One electron on the bare nuclei of trifluoroacetic acid

The 8 nuclei of C₂HF₃O₂ are fixed by this idealized Z-matrix, in bohr and degrees:
O1
C2 O1 2.3
O3 C2 2.55 O1 119
C4 C2 2.9 O1 127 O3 180
F5 C4 2.55 C2 113 O1 −20
F6 C4 2.6 C2 113 O1 −140
F7 C4 2.6 C2 112 O1 100
H8 O3 1.85 C2 105 O1 0
One nonrelativistic electron in ℝ³ has H = −½Δ − Σ Zᵢ/rᵢ in atomic units. We enclose the deepest levels of this ion, C₂HF₃O₂⁵⁵⁺.

Bounds are rounded outwards (lower ones down, upper ones up). Percentages come from the printed numbers.

Near a nucleus Z, the other 7 attract by Φ + U₁ + U₂ + …, where the multipole Uₗ has the angular mean square (Mₗrˡ)²/(2l+1), so M₁ is the field. Its 1s level should be near e = −Z²/2 − Φ. Distances are shown rounded, but all sums use them unrounded.
O1: Φ = 6/2.3 + 8/4.18 + 6/4.66 + 9/5.35 + 9/6.63 + 9/6.19 + 1/4.15 ≈ 10.542, so e ≈ −42.542. The fields, 1.1 from C2, 0.46 from O3, 0.31 from F5, 0.28 from C4 and 3 more, combine to M₁ = 2.35; M₂ = 0.637 and M₃ = 0.224.
C2: Φ = 8/2.3 + 8/2.55 + 6/2.9 + 9/4.55 + 9/4.59 + 9/4.56 + 1/3.52 ≈ 14.881, so e ≈ −32.881. The fields, 1.5 from O1, 1.2 from O3, 0.71 from C4, 0.43 from F5 and 3 more, combine to M₁ = 0.343; M₂ = 0.820 and M₃ = 0.463.
O3: Φ = 8/4.18 + 6/2.55 + 6/4.57 + 9/6.75 + 9/5.21 + 9/5.78 + 1/1.85 ≈ 10.737, so e ≈ −42.737. The fields, 0.92 from C2, 0.46 from O1, 0.33 from F6, 0.29 from H8 and 3 more, combine to M₁ = 2.00; M₂ = 0.489 and M₃ = 0.189.
C4: Φ = 8/4.66 + 6/2.9 + 8/4.57 + 9/2.55 + 2×9/2.6 + 1/6.11 ≈ 16.150, so e ≈ −34.150. The fields, 1.4 from F5, 1.3 from F6, 1.3 from F7, 0.71 from C2 and 3 more, combine to M₁ = 0.155; M₂ = 0.095 and M₃ = 0.524.
F5: Φ = 8/5.35 + 6/4.55 + 8/6.75 + 6/2.55 + 9/4.11 + 9/4.12 + 1/8.02 ≈ 10.852, so e ≈ −51.352. The fields, 0.92 from C4, 0.53 from F6, 0.53 from F7, 0.29 from C2 and 3 more, combine to M₁ = 2.32; M₂ = 0.522 and M₃ = 0.147.
F6: Φ = 8/6.63 + 6/4.59 + 8/5.21 + 6/2.6 + 9/4.11 + 9/4.16 + 1/6.96 ≈ 10.857, so e ≈ −51.357. The fields, 0.89 from C4, 0.53 from F5, 0.52 from F7, 0.29 from O3 and 3 more, combine to M₁ = 2.27; M₂ = 0.497 and M₃ = 0.136.
F7: Φ = 8/6.19 + 6/4.56 + 8/5.78 + 6/2.6 + 9/4.12 + 9/4.16 + 1/7.33 ≈ 10.782, so e ≈ −51.282. The fields, 0.89 from C4, 0.53 from F5, 0.52 from F6, 0.29 from C2 and 3 more, combine to M₁ = 2.28; M₂ = 0.505 and M₃ = 0.136.

Cutting space into disjoint balls and their exterior, with Neumann conditions, lowers every level. For a nucleus alone in a ball of radius d, the slopes of hydrogen's regular s and p solutions at Zd give floors, in units of Z²: F (d = 1.1) has its first two levels above −0.501×81 and −0.142×81; O (d = 0.7) has its first two levels above −0.503×64 and −0.181×64; C (d = 0.8) has its first two levels above −0.509×36 and −0.193×36; H (d = 0.5) has no level under −3.056. In C4's ball the others attract by at most Σ Z/(distance − 0.8) ≈ 8/3.86 + 6/2.1 + 8/3.77 + 9/1.75 + 2×9/1.8 + 1/5.31, which rounds up to 22.4. The exterior's potential is harmonic, so it is lowest on some ball's surface. For each ball, here are that attraction, the floors under its first two levels, and the floor under the potential on its surface.
ball | others | first | second | surface
O1 | 13.0 | −45.2 | −24.6 | −24.5
C2 | 20.3 | −38.7 | −27.3 | −27.8
O3 | 13.3 | −45.5 | −24.9 | −24.8
C4 | 22.4 | −40.8 | −29.4 | −29.9
F5, F6 | 15.3 | −55.9 | −26.9 | −23.5
F7 | 15.1 | −55.7 | −26.7 | −23.3
H8 | 15.1 | −18.2 | – | −17.1
So at most 7 levels lie under ρ = −29.9, set by C4's surface, and the ground energy is at least −55.9, against −1568 for the united atom.

With that count, Temple's lower bound lies about σ²/(−29.9 − e) under the energy of a trial function with variance σ². A plain 1s has σ² ≈ M₁²/Z² + 9M₂²/2Z⁴ + 45M₃²/Z⁶. The factor 1 + Σ Uₗ(1/(lZ²) + r/((l+1)Z)), over l ≤ L, cancels those multipoles and gains about 9M₁²/4Z⁴ + 15M₂²/2Z⁶ + 525M₃²/8Z⁸.
O1: σ² ≈ 2.35²/64 + 0.637²/910 + 0.224²/5825 ≈ 0.087, and with every remainder bounded it is at most 0.088, costing 0.088/12.6 = 0.0070. Polarizing gains 0.0030 + 1.2×10⁻⁵ + 2.0×10⁻⁷, and leaves σ² ≤ 0.00076, 8.7×10⁻⁵, 7.4×10⁻⁵ for L = 1, 2, 3.
C2: σ² ≈ 0.343²/36 + 0.820²/288 + 0.463²/1037 ≈ 0.0058, and with every remainder bounded it is at most 0.0061, costing 0.0061/2.98 = 0.0020. Polarizing gains 0.00020 + 0.00011 + 8.4×10⁻⁶, and leaves σ² ≤ 0.0027, 0.00027, 2.9×10⁻⁵ for L = 1, 2, 3.
O3: σ² ≈ 2.00²/64 + 0.489²/910 + 0.189²/5825 ≈ 0.063, and with every remainder bounded it is at most 0.063, costing 0.063/12.8 = 0.0049. Polarizing gains 0.0022 + 6.8×10⁻⁶ + 1.4×10⁻⁷, and leaves σ² ≤ 0.00043, 4.8×10⁻⁵, 3.9×10⁻⁵ for L = 1, 2, 3.
C4: σ² ≈ 0.155²/36 + 0.095²/288 + 0.524²/1037 ≈ 0.00096, and with every remainder bounded it is at most 0.0011, costing 0.0011/4.25 = 0.00026. Polarizing gains 4.2×10⁻⁵ + 1.5×10⁻⁶ + 1.1×10⁻⁵, and leaves σ² ≤ 0.00035, 0.00032, 2.4×10⁻⁵ for L = 1, 2, 3.
F5: σ² ≈ 2.32²/81 + 0.522²/1458 + 0.147²/11810 ≈ 0.067, and with every remainder bounded it is at most 0.067, costing 0.067/21.5 = 0.0031. Polarizing gains 0.0018 + 3.8×10⁻⁶ + 3.3×10⁻⁸, and leaves σ² ≤ 0.00031, 2.9×10⁻⁵, 2.6×10⁻⁵ for L = 1, 2, 3.
F6: σ² ≈ 2.27²/81 + 0.497²/1458 + 0.136²/11810 ≈ 0.064, and with every remainder bounded it is at most 0.065, costing 0.065/21.5 = 0.0030. Polarizing gains 0.0018 + 3.5×10⁻⁶ + 2.8×10⁻⁸, and leaves σ² ≤ 0.00028, 2.6×10⁻⁵, 2.4×10⁻⁵ for L = 1, 2, 3.
F7: σ² ≈ 2.28²/81 + 0.505²/1458 + 0.136²/11810 ≈ 0.064, and with every remainder bounded it is at most 0.065, costing 0.065/21.4 = 0.0030. Polarizing gains 0.0018 + 3.6×10⁻⁶ + 2.8×10⁻⁸, and leaves σ² ≤ 0.00029, 2.7×10⁻⁵, 2.4×10⁻⁵ for L = 1, 2, 3.

Lehmann's method treats the 7 functions together: if (H−λ)(H−ρ) is negative on the span of m of them, m levels lie between λ and ρ. Terms between sites are bounded by Cauchy–Schwarz. This and Ritz's upper bounds take 0.9 s of interval arithmetic. The table has each level's enclosure without polarization, its widths before rounding as L grows, and the best enclosure.
level | near | L=0 | widths at L=1, 2, 3 | best | width/Φ
1 | F6 | [−51.3596, −51.3566] | 1×10⁻⁵, 1×10⁻⁶, 9×10⁻⁷ | [−51.3583874, −51.3583864] | 9×10⁻⁶%
2 | F5 | [−51.3555, −51.3523] | 1×10⁻⁵, 1×10⁻⁶, 1×10⁻⁶ | [−51.354215, −51.354213] | 2×10⁻⁵%
3 | F7 | [−51.2851, −51.2820] | 1×10⁻⁵, 1×10⁻⁶, 1×10⁻⁶ | [−51.2837962, −51.2837952] | 9×10⁻⁶%
4 | O3 | [−42.7415, −42.7365] | 3×10⁻⁵, 3×10⁻⁶, 3×10⁻⁶ | [−42.738736, −42.738732] | 4×10⁻⁵%
5 | O1 | [−42.5491, −42.5421] | 6×10⁻⁵, 6×10⁻⁶, 5×10⁻⁶ | [−42.545235, −42.545229] | 6×10⁻⁵%
6 | C4 | [−34.15022, −34.14997] | 8×10⁻⁵, 8×10⁻⁵, 6×10⁻⁶ | [−34.150030, −34.150023] | 4×10⁻⁵%
7 | C2 | [−32.8830, −32.8809] | 0.0009, 9×10⁻⁵, 1×10⁻⁵ | [−32.88126, −32.88124] | 0.0001%

The F levels spread over at least 0.0745, from F6 up to F7. The O levels spread over at least 0.193, from O3 up to O1. The C levels spread over at least 1.26, from C4 up to C2. To more digits O1's e is in [−42.5421628, −42.5421627], so level 5 lies between 0.00306 and 0.00308 below it. The balls' −55.9 was 8.8% too low.